Temple's inequality by Wick ordering in two dimensions

(a) A particle in two dimensions has H = −∇² + V with V = x⁴/4 + x²y²/5 + y⁴/4 + 4x² + y² (ħ²/2m = 1). E₀ is its lowest energy. Enclose E₀ from the mean and variance of H in a Gaussian.
(b) As in (a), with V = x⁴ + x²y²/5 + y⁴/4 + 4x² + y².

Bounds are rounded outwards (lower ones down, upper ones up), and energy variances are rounded up. Gaps and percentages come from the rounded numbers as printed.

(a) The ground state is unchanged by every reversal of coordinates that keeps V; let E₁ be the next such level. With V₀ = 4x² + 9y²/4,
  V − V₀ = (1/4)(x² + 2y²/5)² + (21/100)(y² − 125/42)² − 625/336
V₀'s first such excited state is the one that grows as y² times its Gaussian, at 2 + 3/2 + 3 + 3 = 19/2, so E₁ ≥ 19/2 − 625/336 > 38/5 = ρ. If E₁ ≥ ρ, then (H − E₀)(H − ρ) ≥ 0, so a state of mean energy η < ρ and variance σ² gives Temple's bounds η − σ²/(ρ − η) ≤ E₀ ≤ η.

If a Gaussian φ² gives x the variance α, the Wick powers :x²: = x² − α, :x³: = x³ − 3αx and :x⁴: = x⁴ − 6αx² + 3α² are orthogonal, with ⟨(:xⁿ:)²⟩ = n!αⁿ. Mixed powers are their products. In them, the constant term of Hφ/φ is η and the rest gives σ².

Take φ = e^(−x² − 3y²/4), with variances (1/4, 1/3). Then
  Hφ/φ = x⁴/4 + x²y²/5 + y⁴/4 − 5y²/4 + 7/2
    = (1/4):x⁴: + (1/5):x²y²: + (1/4):y⁴: + (53/120):x²: − (7/10):y²: + 3101/960
  σ² = (1/4)²(3/32) + (1/5)²(1/36) + (1/4)²(8/27) + (53/120)²(1/8) + (7/10)²(2/9) ≤ 0.159
with 68% of that from :y²:. So η = 3101/960 and E₀ ≥ 3101/960 − 0.159/(38/5 − 3101/960) > 3.1938.

Take φ = e^(−21x²/20 − 5y²/8), with variances (5/21, 2/5). Then
  Hφ/φ = x⁴/4 + x²y²/5 + y⁴/4 − 41x²/100 − 9y²/16 + 67/20
    = (1/4):x⁴: + (1/5):x²y²: + (1/4):y⁴: + (19/700):x²: + (143/1680):y²: + 94343/29400
  σ² = (1/4)²(5000/64827) + (1/5)²(16/441) + (1/4)²(384/625) + (19/700)²(50/441) + (143/1680)²(8/25) ≤ 0.0471
with 82% of that from :y⁴:. So η = 94343/29400 and E₀ ≥ 94343/29400 − 0.0471/(38/5 − 94343/29400) > 3.1982.

So 3.1982 ≤ E₀ ≤ 3.2090, a gap of 0.34% of the zero-point energy. Numerically (uncertified) E₀ ≈ 3.20534. On the same scale the lower bounds 3.1938 and 3.1982 miss it by 0.36% and 0.22%, and the upper bounds 3.2303 and 3.2090 by 0.78% and 0.11%.

(b) With V₀ = 4x² + 9y²/4,
  V − V₀ = (x² + y²/10)² + (6/25)(y² − 125/48)² − 625/384
V₀'s first such excited state is the one that grows as y² times its Gaussian, at 2 + 3/2 + 3 + 3 = 19/2, so E₁ ≥ 19/2 − 625/384 > 39/5 = ρ.

Take φ = e^(−5x²/4 − 3y²/4), with variances (1/5, 1/3). Then
  Hφ/φ = x⁴ + x²y²/5 + y⁴/4 − 9x²/4 − 5y²/4 + 4
    = :x⁴: + (1/5):x²y²: + (1/4):y⁴: − (59/60):x²: − (71/100):y²: + 67/20
  σ² = (24/625) + (1/5)²(4/225) + (1/4)²(8/27) + (59/60)²(2/25) + (71/100)²(2/9) ≤ 0.248
with 45% of that from :y²:. So η = 67/20 and E₀ ≥ 67/20 − 0.248/(39/5 − 67/20) = 29319/8900 > 3.2942.

Take φ = e^(−7x²/6 − 5y²/8), with variances (3/14, 2/5). Then
  Hφ/φ = x⁴ + x²y²/5 + y⁴/4 − 13x²/9 − 9y²/16 + 43/12
    = :x⁴: + (1/5):x²y²: + (1/4):y⁴: − (124/1575):x²: + (9/112):y²: + 97717/29400
  σ² = (243/4802) + (1/5)²(36/1225) + (1/4)²(384/625) + (124/1575)²(9/98) + (9/112)²(8/25) ≤ 0.0929
with 54% of that from :x⁴:. So η = 97717/29400 and E₀ ≥ 97717/29400 − 0.0929/(39/5 − 97717/29400) > 3.3029.

So 3.3029 ≤ E₀ ≤ 3.3238, a gap of 0.63% of the zero-point energy. Numerically (uncertified) E₀ ≈ 3.31793. On the same scale the lower bounds 3.2942 and 3.3029 miss it by 0.72% and 0.45%, and the upper bounds 3.3500 and 3.3238 by 0.97% and 0.18%.